Effective mass along ∇x from the ground state's density, in a tetragonal lattice with space group P4₂bc

In the infinite continuum, H = −∇² + (∇²√ρ)/√ρ has ground state √ρ, where

ρ = 1 − 0.35 C₁ − 0.15 C₂ + 0.15 C₃
C₁ = sin 2x sin y − sin x sin 2y
C₂ = cos 2x sin z − cos 2y sin z
C₃ = sin 2z

The coordinates are the phases of the reciprocal basis vectors, in which ∇² = ∂x² + ∂y² + 1.5∂z². For small k along ∇x the lowest band is φ|k|². Bound φ = m/m*, which is also a mean-field condensate's superfluid fraction at this density.

Bounds and percentage ranges are rounded outwards (lower limits down, upper ones up). Percentages come from the printed numbers.

For periodic u, the state √ρ exp(iκ(x + u)) has energy κ²J, where J = ⟨ρ|∇(x + u)|²⟩ is a mean over the cell. The best u is exact to order κ², so φ = min J. Subdividing the cell proves 0.27 ≤ ρ ≤ 1.73, so φ ≥ 0.27. By Cauchy–Schwarz, any conserved current also gives a lower bound. A uniform one gives φ ≥ 1/⟨1/ρ⟩ ≥ 0.89, and straight streamlines (Leggett) the mean of each line's harmonic mean, φ ≥ 0.92. At fixed x, ρ averages to 1, so no u(x) improves on φ ≤ 1.

Any u has a residual r = ∇·ρ∇(x + u), and correcting it would lower J by exactly ⟨r (−∇·ρ∇)⁻¹ r⟩. Replacing ρ there by its extremes puts the minimum between J − R/0.27 and J − R/1.73, where R = ⟨r (−∇²)⁻¹ r⟩. These 25 waves are needed, with −∇²f = tf:

wave | t | mean square
f₁ = cos 2x sin y | 5 | 1/4
f₂ = cos x sin 2y | 5 | 1/4
f₃ = sin 2x sin z | 5.5 | 1/4
f₄ = sin x cos y | 2 | 1/4
f₅ = sin y sin z | 2.5 | 1/4
f₆ = sin 2x | 4 | 1/2
f₇ = sin 2x cos z | 5.5 | 1/4
f₈ = cos 2x sin y sin z | 6.5 | 1/8
f₉ = cos x sin 2y sin z | 6.5 | 1/8
f₁₀ = sin 2x cos 2y | 8 | 1/4
f₁₁ = sin 3x cos y | 10 | 1/4
f₁₂ = sin x cos 3y | 10 | 1/4
f₁₃ = cos 2x sin y sin 2z | 11 | 1/8
f₁₄ = cos x sin 2y sin 2z | 11 | 1/8
f₁₅ = sin 2x cos 2y cos 2z | 14 | 1/8
f₁₆ = cos 3x sin 2y sin z | 14.5 | 1/8
f₁₇ = cos 2x sin 3y sin z | 14.5 | 1/8
f₁₈ = sin 4x | 16 | 1/2
f₁₉ = sin 2x cos 3z | 17.5 | 1/4
f₂₀ = sin 3x cos 3y | 18 | 1/4
f₂₁ = cos 4x sin y sin z | 18.5 | 1/8
f₂₂ = cos x sin 4y sin z | 18.5 | 1/8
f₂₃ = sin 4x cos 2y | 20 | 1/4
f₂₄ = sin 2x cos 4y | 20 | 1/4
f₂₅ = sin 4x cos 2z | 22 | 1/4

∇x·∇C₁ = 2 f₁ − f₂, ∇x·∇C₂ = −2 f₃ and ∇x·∇C₃ = 0. So u = 0 has r = −0.7 f₁ + 0.35 f₂ + 0.3 f₃ and R = 0.7²×(1/4)/5 + 0.35²×(1/4)/5 + 0.3²×(1/4)/5.5 ≈ 0.03472, giving 0.871 ≤ φ ≤ 0.980, which gains nothing from below. Next vary u in f₁, f₂ and f₃.

−∇·(C₁∇f₁) = (1/4) f₄ − (5/4) f₁₁ − (5/4) f₁₂ + 2 f₁₈ + (9/4) f₂₀ − (5/2) f₂₃
−∇·(C₂∇f₁) = (1/2) f₅ + (3/2) f₈ − (7/2) f₁₇ + (9/2) f₂₁
−∇·(C₃∇f₁) = 5 f₁₃
−∇·(C₁∇f₂) = (1/4) f₄ − (1/2) f₆ + (5/4) f₁₁ − (5/4) f₁₂ − (9/4) f₂₀ + (5/2) f₂₄
−∇·(C₂∇f₂) = (3/2) f₉ + (7/2) f₁₆ − (9/2) f₂₂
−∇·(C₃∇f₂) = 5 f₁₄
−∇·(C₁∇f₃) = (3/4) f₅ − (7/4) f₉ + (15/4) f₁₆ − (19/4) f₂₁
−∇·(C₂∇f₃) = −2 f₁₀ + (7/2) f₁₅ + 2 f₁₈ − (11/4) f₂₅
−∇·(C₃∇f₃) = (5/4) f₇ − (17/4) f₁₉

With coefficients c₁, c₂ and c₃, J = 1 + 0.35 c₁ − 0.175 c₂ − 0.15 c₃ + 1.25 c₁² + 1.25 c₂² + 1.375 c₃². Near its minimum, u = −0.14 f₁ + 0.07 f₂ + 0.05 f₃ has J ≈ 0.96531 and
r = 0.025 f₃ − 0.006125 f₄ + 0.002625 f₅ − 0.01225 f₆ − 0.009375 f₇ − 0.0315 f₈ − 0.014875 f₉ − 0.015 f₁₀ + 0.091875 f₁₁ + 0.030625 f₁₂ + 0.105 f₁₃ − 0.0525 f₁₄ + 0.02625 f₁₅ + 0.102375 f₁₆ + 0.0735 f₁₇ − 0.083 f₁₈ + 0.031875 f₁₉ − 0.165375 f₂₀ − 0.177625 f₂₁ − 0.04725 f₂₂ + 0.1225 f₂₃ + 0.06125 f₂₄ − 0.020625 f₂₅.
Then R ≈ 0.00170 (its largest parts being 22% from f₂₀, 13% from f₁₈ and 13% from f₂₁), so 0.9590 ≤ φ ≤ 0.9644. The best u has the symmetry of ∇x·∇ρ, and all such waves up to a cutoff give:

symmetrized waves in u | J ≤ | φ ≥ | φ ≤ | width/(1 − φ) | time
11 with t ≤ 5.5 | 0.9653 | 0.9590 | 0.9643 | 14% | 1 ms
27 with t ≤ 10 | 0.9650 | 0.9596 | 0.9642 | 13% | 1 ms
62 with t ≤ 17.5 | 0.9645 | 0.9608 | 0.9639 | 8.4% | 10 ms
144 with t ≤ 30.5 | 0.96338 | 0.96312 | 0.96334 | 0.60% | 15 ms
318 with t ≤ 51.5 | 0.963296 | 0.963264 | 0.963291 | 0.074% | 17 ms

So 1.038107 ≤ m*/m ≤ 1.038138. The table's percentages take 1 − φ as 0.036709. Second order in ρ − 1 gives 1 − 0.03472, which is provably too high, by 5.4% to 5.5% of 1 − φ. Along ∇z, φ lies in [0.9848, 0.9849], so that direction is lighter.

Changing the modulation gives:

ρ | second order | certified φ
1 − 0.175 C₁ − 0.075 C₂ + 0.075 C₃ | 0.9913 | [0.9912, 0.9913]
1 − 0.15 C₂ + 0.15 C₃ | 0.9959 | [0.9958, 0.9959]
1 − 0.35 C₁ + 0.15 C₃ | 0.9694 | [0.9678, 0.9679]
1 − 0.35 C₁ − 0.15 C₂ | 0.9653 | [0.9635, 0.9636]